The order of the low levels of BeH₃⁵⁺ (triangle with a long tail, R = 1.25 bohr)

Two electrons move in the continuum around fixed nuclei: H(1), H(2) and H(3) form an equilateral triangle of side R, and Be is a distance 2R beyond H(3), on the line from the triangle's centre, where R = 1.25. In atomic units Ĥ = h₁ + h₂ + 1/r₁₂, with h = −∇²/2 − 1/r_H(1) − 1/r_H(2) − 1/r_H(3) − 4/r_Be. Energies omit the nuclear repulsion, 3·1/1.25 + 4/2.5 + 2·4/3.637 ≈ 6.200. The point group is C2v, with H(1) at (0, 0.63, −2.20), H(2) at (0, −0.63, −2.20), H(3) at (0, 0, −1.12) and Be at (0, 0, 1.38). Levels are numbered 1¹A₁, 2¹A₁, … in each sector. How much of their order can be proved?

Bounds are rounded outwards (lower ones down, upper ones up). Gaps come from the printed numbers.

The states of h below −1.25 are counted by the eigenvalues above 1 of its Birman–Schwinger kernel. Expanding that in 2024 Sturmians, with a bound on the rest, shows that eigenvalue number 24 is at most 0.988, so there are only 23: 11×a₁ + 5×b₂ + 5×b₁ + 2×a₂. Gaussian orbitals |i⟩ approximate those, and 5×a₁ + 2×b₂ + b₁ more allow for correlation. Bounds on their residuals prove h ≥ Σ eᵢ|i⟩⟨i| − 1.25(1 − P), where P projects on all 31. These are the main ones used below, with their radius about the centre of charge, their mean inverse distance from each kind of centre (which shows where they sit) and their e:

orbital | √⟨r²⟩ | ⟨1/r_H(1)⟩ | ⟨1/r_H(3)⟩ | ⟨1/r_Be⟩ | e
1a₁ | 1.44 | 0.28 | 0.40 | 4.00 | −8.958
2a₁ | 1.70 | 0.84 | 1.20 | 0.46 | −3.637
3a₁ | 1.69 | 0.62 | 0.66 | 0.81 | −3.130
1b₂ | 1.82 | 0.29 | 0.41 | 0.99 | −2.940
1b₁ | 1.8 | 0.28 | 0.41 | 0.99 | −2.937
4a₁ | 2.4 | 0.23 | 0.31 | 1.03 | −2.766
2b₂ | 2.3 | 0.75 | 0.68 | 0.37 | −2.341
5a₁ | 2.3 | 0.73 | 0.89 | 0.52 | −2.269
2b₁ | 2.2 | 0.51 | 0.63 | 0.42 | −2.178

Without repulsion a configuration has its bare energy, the sum of its e. A state with an electron outside P is only known to lie above −8.958 − 1.25 = −10.208, a ceiling on every bound from these orbitals. Bazley's projection restores part of the repulsion: by Cauchy–Schwarz, 1/r₁₂ is at least the operator that is (Q r₁₂ Q)⁻¹ on a set Q of configurations and 0 elsewhere, so that replacement lowers every level. Here Q holds all 961 products, and the true Ĥ in the same space gives upper bounds (21 s). Each gap is relative to the level's distance below the one-electron ion at −8.951.

level | leading configuration (uncertified) | its bare energy | lower | upper | gap
1¹A₁ | (1a₁)² 98% | −8.958 − 8.958 = −17.916 | −15.791 | −15.542 | 3.8%
1³A₁ | 1a₁ 2a₁ 94% | −8.958 − 3.637 = −12.595 | −12.209 | −12.197 | 0.37%
2¹A₁ | 1a₁ 2a₁ 93% | −8.958 − 3.637 = −12.595 | −12.206 | −12.193 | 0.40%
2³A₁ | 1a₁ 3a₁ 86% | −8.958 − 3.130 = −12.088 | −11.452 | −11.432 | 0.81%
3¹A₁ | 1a₁ 3a₁ 79% | −8.958 − 3.130 = −12.088 | −11.404 | −11.366 | 1.6%
1³B₂ | 1a₁ 1b₂ 71% | −8.958 − 2.940 = −11.898 | −11.134 | −11.109 | 1.2%
1¹B₂ | 1a₁ 1b₂ 54% | −8.958 − 2.940 = −11.898 | −11.106 | −11.074 | 1.5%
1³B₁ | 1a₁ 1b₁ 87% | −8.958 − 2.937 = −11.895 | −11.104 | −11.075 | 1.4%
1¹B₁ | 1a₁ 1b₁ 78% | −8.958 − 2.937 = −11.895 | −11.063 | −11.020 | 2.1%
3³A₁ | 1a₁ 4a₁ 88% | −8.958 − 2.766 = −11.724 | −10.965 | −10.936 | 1.5%
2³B₂ | 1a₁ 2b₂ 70% | −8.958 − 2.341 = −11.299 | −10.920 | −10.896 | 1.2%
2¹B₂ | 1a₁ 2b₂ 52% | −8.958 − 2.341 = −11.299 | −10.896 | −10.855 | 2.2%
4¹A₁ | 1a₁ 4a₁ 80% | −8.958 − 2.766 = −11.724 | −10.892 | −10.828 | 3.4%
4³A₁ | 1a₁ 5a₁ 77% | −8.958 − 2.269 = −11.227 | −10.754 | −10.719 | 2.0%
2³B₁ | 1a₁ 2b₁ 84% | −8.958 − 2.178 = −11.136 | −10.740 | −10.718 | 1.2%
2¹B₁ | 1a₁ 2b₁ 74% | −8.958 − 2.178 = −11.136 | −10.724 | −10.693 | 1.8%
5¹A₁ | 1a₁ 5a₁ 64% | −8.958 − 2.269 = −11.227 | −10.721 | −10.671 | 2.9%

The same calculation puts every other level at −10.445 or above, so exactly 9·1 + 8·3 = 33 states lie lower, counting each level's spin and spatial degeneracy. The proved order is 1¹A₁ < {1³A₁, 2¹A₁} < 2³A₁ < 3¹A₁ < 1³B₂ < {1¹B₂, 1³B₁} < 1¹B₁ < 3³A₁ < {2³B₂, 2¹B₂, 4¹A₁} < {4³A₁, 2³B₁, 2¹B₁, 5¹A₁}, with chains of overlapping enclosures in braces. Within braces, 2³B₂ lies below 4¹A₁. Repulsion puts 2³B₂ below 4¹A₁, although 1a₁ 2b₂ starts 0.425 above 1a₁ 4a₁.

Separate Temple–Lehmann bounds with correlated Gaussians narrow 1¹A₁ to [−15.55813645, −15.55812885], 1³A₁ to [−12.197627, −12.197457] and 1³B₂ to [−11.11703, −11.11358].

Where one configuration makes up at least half of both a triplet and a singlet of the same symmetry, the best of these enclosures test Hund's rule. The means are those of the pure configuration in each spin:

configuration | levels | ⟨r₁₂⟩ | ⟨1/r₁₂⟩ | singlet − triplet | lower level
1a₁ 2a₁ | 1³A₁, 2¹A₁ | 2.70, 2.69 | 0.434, 0.455 | [−0.008543, 0.004627] | undecided
1a₁ 3a₁ | 2³A₁, 3¹A₁ | 2.06, 2.02 | 0.688, 0.803 | [0.028, 0.086] | triplet
1a₁ 1b₂ | 1³B₂, 1¹B₂ | 1.37, 1.30 | 0.894, 1.03 | [0.00758, 0.04303] | triplet
1a₁ 1b₁ | 1³B₁, 1¹B₁ | 1.36, 1.29 | 0.898, 1.03 | [0.012, 0.084] | triplet
1a₁ 4a₁ | 3³A₁, 4¹A₁ | 1.43, 1.39 | 0.837, 1.00 | [0.044, 0.137] | triplet
1a₁ 2b₂ | 2³B₂, 2¹B₂ | 3.20, 3.19 | 0.362, 0.373 | [0.000, 0.065] | undecided
1a₁ 5a₁ | 4³A₁, 5¹A₁ | 2.93, 2.92 | 0.473, 0.521 | [−0.002, 0.083] | undecided
1a₁ 2b₁ | 2³B₁, 2¹B₁ | 2.90, 2.90 | 0.412, 0.428 | [−0.006, 0.047] | undecided